Testing twelve moments of five fermion modes

The c are fermion operators, and n = c†c. Does any state have these means?
  (a) ⟨n₁⟩ = 0.36, ⟨n₂⟩ = 0.38, ⟨n₄⟩ = 0.44, ⟨n₁n₃⟩ = 0.02, ⟨n₂n₃⟩ = 0.12, ⟨n₂n₄⟩ = 0.02, ⟨n₂n₅⟩ = 0.32, ⟨c†₁c₂⟩ = 0, ⟨n₂c†₃c₅⟩ = −0.12, ⟨n₃c†₁c₂⟩ = 0.02, ⟨c†₁c†₂c₄c₃⟩ = −0.18, ⟨c†₁c†₅c₃c₂⟩ = 0.1
  (b) ⟨n₁⟩ = 0.24, ⟨n₂⟩ = 0.66, ⟨n₄⟩ = 0.28, ⟨n₁n₃⟩ = 0.08, ⟨n₂n₃⟩ = 0.32, ⟨n₂n₄⟩ = 0.18, ⟨n₂n₅⟩ = 0.08, ⟨c†₁c₂⟩ = 0.24, ⟨n₂c†₃c₅⟩ = −0.16, ⟨n₃c†₁c₂⟩ = 0.06, ⟨c†₁c†₂c₄c₃⟩ = −0.12, ⟨c†₁c†₅c₃c₂⟩ = −0.16
  (c) ⟨n₁⟩ = 0.4, ⟨n₂⟩ = 0.6, ⟨n₄⟩ = 0.56, ⟨n₁n₃⟩ = 0.16, ⟨n₂n₃⟩ = 0.16, ⟨n₂n₄⟩ = 0.36, ⟨n₂n₅⟩ = 0.04, ⟨c†₁c₂⟩ = −0.04, ⟨n₂c†₃c₅⟩ = 0.08, ⟨n₃c†₁c₂⟩ = 0.16, ⟨c†₁c†₂c₄c₃⟩ = 0, ⟨c†₁c†₅c₃c₂⟩ = 0.08
  (d) ⟨n₁⟩ = 0.55, ⟨n₂⟩ = 0.85, ⟨n₄⟩ = 0.4, ⟨n₁n₃⟩ = 0, ⟨n₂n₃⟩ = 0.55, ⟨n₂n₄⟩ = 0.1, ⟨n₂n₅⟩ = 0.55, ⟨c†₁c₂⟩ = −0.2, ⟨n₂c†₃c₅⟩ = −0.2, ⟨n₃c†₁c₂⟩ = −0.1, ⟨c†₁c†₂c₄c₃⟩ = −0.1, ⟨c†₁c†₅c₃c₂⟩ = 0.4

(a) For A = x₁·c†₂c₄ + x₂·c†₃c₁ + x₃·c†₃c₂ + x₄·c†₅c₂ with real x, every state has ⟨A†A⟩ = xᵀMx ≥ 0 (the G condition). Here Mᵢⱼ is the real part of ⟨Oᵢ†Oⱼ⟩, for the operators O in A. The given means are real, so the adjoint of each operator has the same mean:
  M₁₁ = ⟨n₄⟩ − ⟨n₂n₄⟩; M₁₂ = ⟨c†₁c†₂c₄c₃⟩; M₁₃ = 0; M₁₄ = 0
  M₂₂ = ⟨n₁⟩ − ⟨n₁n₃⟩; M₂₃ = ⟨c†₁c₂⟩ − ⟨n₃c†₁c₂⟩; M₂₄ = −⟨c†₁c†₅c₃c₂⟩
  M₃₃ = ⟨n₂⟩ − ⟨n₂n₃⟩; M₃₄ = −⟨n₂c†₃c₅⟩
  M₄₄ = ⟨n₂⟩ − ⟨n₂n₅⟩
With the given numbers, M = [[0.42, −0.18, 0, 0], [−0.18, 0.34, −0.02, −0.1], [0, −0.02, 0.26, 0.12], [0, −0.1, 0.12, 0.06]]. No principal 2 × 2 minor is negative. Completing squares,
  50xᵀMx = (3/7)(7x₁ − 3x₂)² + (1/3)(−5x₂ + 6x₃ + 3x₄)² + (9x₂ + x₃)² − (1600/21)x₂².

The squared forms are independent, so a negative coefficient makes xᵀMx negative for some x, and no state has these means. For example, A = c†₃c₁ − c†₃c₂ + 3c†₅c₂ demands ⟨n₁⟩ + 10⟨n₂⟩ − 2⟨c†₁c₂⟩ − ⟨n₁n₃⟩ − ⟨n₂n₃⟩ − 9⟨n₂n₅⟩ + 6⟨n₂c†₃c₅⟩ + 2⟨n₃c†₁c₂⟩ − 6⟨c†₁c†₅c₃c₂⟩ ≥ 0, but 0.36 + 10·0.38 − 0.02 − 0.12 − 9·0.32 + 6·(−0.12) + 2·0.02 − 6·0.1 = −0.14.

(b) With the given numbers, M = [[0.1, −0.12, 0, 0], [−0.12, 0.16, 0.18, 0.16], [0, 0.18, 0.34, 0.16], [0, 0.16, 0.16, 0.58]]. Completing squares,
  50xᵀMx = (1/5)(5x₁ − 6x₂)² + (1/20)(4x₂ + 45x₃ + 40x₄)² − (1/51)(82x₃ + 51x₄)² + (9709/204)x₃².

No state has these means: A = c†₂c₄ + 2c†₃c₁ − c†₃c₂ demands 4⟨n₁⟩ + ⟨n₂⟩ + ⟨n₄⟩ − 4⟨c†₁c₂⟩ − 4⟨n₁n₃⟩ − ⟨n₂n₃⟩ − ⟨n₂n₄⟩ + 4⟨n₃c†₁c₂⟩ + 4⟨c†₁c†₂c₄c₃⟩ ≥ 0, but 4·0.24 + 0.66 + 0.28 − 4·0.24 − 4·0.08 − 0.32 − 0.18 + 4·0.06 + 4·(−0.12) = −0.12.

(c) With the given numbers, M = [[0.2, 0, 0, 0], [0, 0.24, −0.2, −0.08], [0, −0.2, 0.44, −0.08], [0, −0.08, −0.08, 0.56]]. Completing squares,
  25xᵀMx = 5x₁² + (1/6)(6x₂ − 5x₃ − 2x₄)² + (1/120)(−11x₃ + 40x₄)² + (233/40)x₃².

No square has a negative coefficient, which proves nothing by itself. But the means are those of −|11000⟩ + 2|10100⟩ − 2|10010⟩ + |10001⟩ + 2|01100⟩ + 3|01010⟩ + |01001⟩ + |00011⟩ (created in the order of the modes), of squared norm 25.

(d) With the given numbers, M = [[0.3, −0.1, 0, 0], [−0.1, 0.55, −0.1, −0.4], [0, −0.1, 0.3, 0.2], [0, −0.4, 0.2, 0.3]]. Completing squares,
  20xᵀMx = (2/3)(3x₁ − x₂)² + (2/3)(−x₂ + 3x₃ + 2x₄)² + (10/3)(−2x₂ + x₄)² − (11/3)x₂².

No state has these means: A = c†₃c₁ − c†₃c₂ + 2c†₅c₂ demands ⟨n₁⟩ + 5⟨n₂⟩ − 2⟨c†₁c₂⟩ − ⟨n₁n₃⟩ − ⟨n₂n₃⟩ − 4⟨n₂n₅⟩ + 4⟨n₂c†₃c₅⟩ + 2⟨n₃c†₁c₂⟩ − 4⟨c†₁c†₅c₃c₂⟩ ≥ 0, but 0.55 + 5·0.85 − 2·(−0.2) − 0.55 − 4·0.55 + 4·(−0.2) + 2·(−0.1) − 4·0.4 = −0.15.